Lehmann's bounds on two ¹A₁g levels of BeH₆⁸⁺ (centred hexagon, R = 1.5 bohr)

Two electrons move in the continuum around fixed nuclei: H(1), H(2), H(3), H(4), H(5) and H(6) go round a regular hexagon, at a distance R from Be at its centre, where R = 1.5. In atomic units Ĥ = h₁ + h₂ + 1/r₁₂, with h = −∇²/2 − 4/r_Be − 1/r_H(1) − 1/r_H(2) − 1/r_H(3) − 1/r_H(4) − 1/r_H(5) − 1/r_H(6). Energies omit the nuclear repulsion, 6·1/1.5 + 6·4/1.5 + 6·1/2.598 + 3·1/3 ≈ 23.309. The point group is D6h, with Be at (0, 0, 0) and H(1) at (1.50, 0, 0) and the others placed by symmetry. In the sector ¹A₁g (totally symmetric), the levels are E₀ ≤ E₁ ≤ …, with each multiplet counted once. Enclose the lowest few together.

Energy bounds are rounded outwards (lower ones and ρ down, upper ones up), and certified gaps are rounded up. The height above E₀ and its percentage come from the printed bounds.

The states of h below −2.99 are counted by the eigenvalues above 1 of its Birman–Schwinger kernel. Expanding that in 1428 Sturmians, with a bound on the rest, shows that eigenvalue number 17 is at most 0.962, so there are only 16: 4×a₁g + 2×e₁u + 2×a₂u + e₂g + e₁g + b₁u + b₂u. Gaussian orbitals |i⟩ approximate those, and 2×e₁u + e₂g + 2×a₂u + e₁g + 3×a₁g + b₁u more, marked °, allow for correlation. Bounds on their residuals prove h ≥ Σ eᵢ|i⟩⟨i| − 2.99(1 − P), where P projects on all 30. These are the main ones used below, with their radius about the centre of charge, their mean inverse distance from each kind of centre (which shows where they sit) and their e:

orbital | √⟨r²⟩ | ⟨1/r_Be⟩ | ⟨1/r_H(1)⟩ | e
1a₁g | 0.433 | 4.00 | 0.67 | −12.003
1e₁u | 1.21 | 1.06 | 0.71 | −6.126
2a₁g | 1.38 | 1.15 | 0.70 | −5.923
3a₁g | 1.7 | 0.80 | 0.56 | −3.920
4a₁g | 2.3 | 0.71 | 0.47 | −3.361
5a₁g° | 1.7 | 0.96 | 0.59 | −1.986
6a₁g° | 1.5 | 3.66 | 0.60 | −1.116

Without repulsion a configuration has its bare energy, the sum of its e. A state with an electron outside P is only known to lie above −12.003 − 2.99 = −14.993, a ceiling on every bound from these orbitals. Bazley's projection restores part of the repulsion: by Cauchy–Schwarz, 1/r₁₂ is at least the operator that is (Q r₁₂ Q)⁻¹ on a set Q of configurations and 0 elsewhere, so that replacement lowers every level.

Alone in Q, a configuration is lifted by 1/⟨r₁₂⟩, which is less than its true ⟨1/r₁₂⟩, while the others stay at their bare energies. The lowest few are:

sector | configuration | bare | ⟨r₁₂⟩ | bare + 1/⟨r₁₂⟩ | ⟨1/r₁₂⟩
¹A₁g | (1a₁g)² | −12.003 − 12.003 = −24.006 | 0.5473 | −22.18 | 2.50
¹A₁g | 1a₁g 2a₁g | −12.003 − 5.923 = −17.926 | 1.343 | −17.18 | 1.05
¹A₁g | 1a₁g 3a₁g | −12.003 − 3.920 = −15.923 | 1.621 | −15.31 | 0.774
¹A₁g | 1a₁g 4a₁g | −12.003 − 3.361 = −15.364 | 2.195 | −14.91 | 0.659
¹A₁g | 1a₁g 5a₁g° | −12.003 − 1.986 = −13.989 | 1.570 | −13.35 | 0.942
¹A₁g | 1a₁g 6a₁g° | −12.003 − 1.116 = −13.119 | 1.169 | −12.26 | 2.13
¹A₁g | (1e₁u)² | −6.126 − 6.126 = −12.252 | 1.530 | −11.60 | 0.932

That projection supplies a ρ ≤ Eₙ. Take the lowest n Ritz functions ψ of K correlated Gaussians, with upper bounds λ and residuals r = (Ĥ − λ)ψ. If their matrix of (Ĥ − x)(Ĥ − ρ) has k negative eigenvalues, then at least k levels lie between x and ρ, so Eₙ₋ₖ > x. That is Lehmann's bound. Even with half its kinetic energy, h is certified to stay above −24. So with T the electrons' kinetic energy and any s > 0, Ĥ + c ≥ (T + s)/2 for c = 48 + s/2. Dividing the product by Ĥ + c gives a weighted bound, in which (ρ + c)μ takes the place of ‖r‖² when x is near λ, for a certified μ ≥ 2⟨r|(T + s)⁻¹|r⟩. For comparison, "one by one" estimates the gap from applying that to single functions from the top down, each taking as its ρ the better of the result for the level above and Bazley's bound on it.

¹A₁g has 7·8/2 (a₁g⊗a₁g) + 4·5/2 (e₁u⊗e₁u) + 4·5/2 (a₂u⊗a₂u) + 2·3/2 (e₂g⊗e₂g) + 2·3/2 (e₁g⊗e₁g) + 2·3/2 (b₁u⊗b₁u) + 1·2/2 (b₂u⊗b₂u) = 58 configurations. With Q made from the lowest orbitals:

orbitals | size of Q | E₀ ≥ | E₁ ≥ | E₂ ≥
1 | 1 | −22.179 | −17.926 | −15.923
3 | 2 | −22.173 | −17.926 | −15.923
4 | 4 | −22.109 | −17.126 | −15.923
5 | 5 | −22.106 | −17.124 | −15.923
8 | 9 | −22.092 | −17.114 | −15.364
13 | 13 | −22.084 | −17.113 | −15.364
16 | 20 | −22.063 | −17.075 | −15.282
24 | 35 | −22.056 | −17.073 | −15.240
30 | 58 | −21.876 | −16.989 | −15.215

Take n = 2, ρ = −15.215, s = 10 and c = 53. In brackets is each Ritz value's gap to its weighted lower bound, with both rounded outwards:

K | λ₀ | λ₁ | seconds
2 | −20.324 (29.371) | −15.436 (16.174) | 0.3
4 | −21.362 (7.526) | −16.578 (8.046) | 0.8
8 | −21.586 (1.013) | −16.849 (3.481) | 2.2
16 | −21.653 (0.102) | −16.916 (0.678) | 6.2
32 | −21.659 (0.013) | −16.930 (0.073) | 19
64 | −21.6602 (0.0011) | −16.9318 (0.0058) | 75

At K = 64, the certified gaps compare with the estimates from the matrix's diagonal alone:

level | ‖r‖²/(ρ − λ) | unweighted gap | μ(ρ + c)/(ρ − λ) | weighted gap | one by one
E₀ | 5.98/6.4452 ≈ 0.93 | 0.99 | 0.000181·37.785/6.4452 ≈ 0.0011 | 0.0011 | 0.0014
E₁ | 4.21/1.7168 ≈ 2.5 | 2.5 | 0.000259·37.785/1.7168 ≈ 0.0057 | 0.0058 | 0.0057

level | leading configurations (uncertified) | best enclosure | height above E₀
E₀ | (1a₁g)² 98% | [−21.6613, −21.6602] | —
E₁ | 1a₁g 2a₁g 95% | [−16.9376, −16.9318] | [4.7226, 4.7295] (±0.073%)